Two coupled potential curves

A particle on the line with two internal states has H = −d²/dx² + [[V₁, C], [C, V₂]] (ħ²/2m = 1), with V₁ = 4x² + 4x, V₂ = x² + 4 and C = 5x. Enclose its lowest energy E₀.

Bounds are rounded outwards (lower ones down, upper ones up). Gaps and percentages come from the rounded numbers as printed.

Each channel obeys −d²/dx² ≥ W′ − W² with a W of its own. So with Uᵢ = Vᵢ + Wᵢ′ − Wᵢ², H ≥ E if U₁ > E and (U₁ − E)(U₂ − E) ≥ C² everywhere.

Take W₁ = W₂ = 2x/3 + 1, and E = −8/3. Then
  U₁ − E = 32x²/9 + 8x/3 + 7/3 = (32/9)(x + 3/8)² + 11/6
  U₂ − E = 5x²/9 − 4x/3 + 19/3
  (U₁ − E)(U₂ − E) − C² = 160x⁴/81 − 88x³/27 − 128x²/27 + 124x/9 + 133/9 = (x + 6/5)²[(160/81)(x − 81/40)² + 409/270] + 2(x + 5/9)² + 3191/10125
so E₀ ≥ −8/3 > −2.667.

Take W₁ = x + 3/2 and W₂ = x/2 + 1/2, and E = −5/2. Then
  U₁ − E = 3x² + x + 5/4 = 3(x + 1/6)² + 7/6
  U₂ − E = 3x²/4 − x/2 + 27/4
  (U₁ − E)(U₂ − E) − C² = 9x⁴/4 − 3x³/4 − 69x²/16 + 49x/8 + 135/16 = (x + 7/6)²[(9/4)(x − 4/3)² + 17/8] + x²/2 + 29/288
so E₀ ≥ −5/2 = −2.5.

Upper bound. Put exp(−a(x − bᵢ)²/2) in channel i, with overlap exp(−a(b₁ − b₂)²/4). For a = 3/2, b₁ = −5/4 and b₂ = −3/2, the channels' energies are 3/4 + 4/3 + 5/4 = 10/3 and 3/4 + 1/3 + 25/4 = 22/3, and their coupling is −55e^(−3/128)/8. So E₀ ≤ 16/3 − √(2² + 3025e^(−3/64)/64) < −1.673.

So −2.500 ≤ E₀ ≤ −1.673, a gap of 54% of the height above the lower adiabatic curve's minimum (1.52). Numerically (uncertified) E₀ ≈ −1.6911. On the same scale the lower bounds −2.667 and −2.500 miss it by 64% and 53%, and the upper by 1.2%.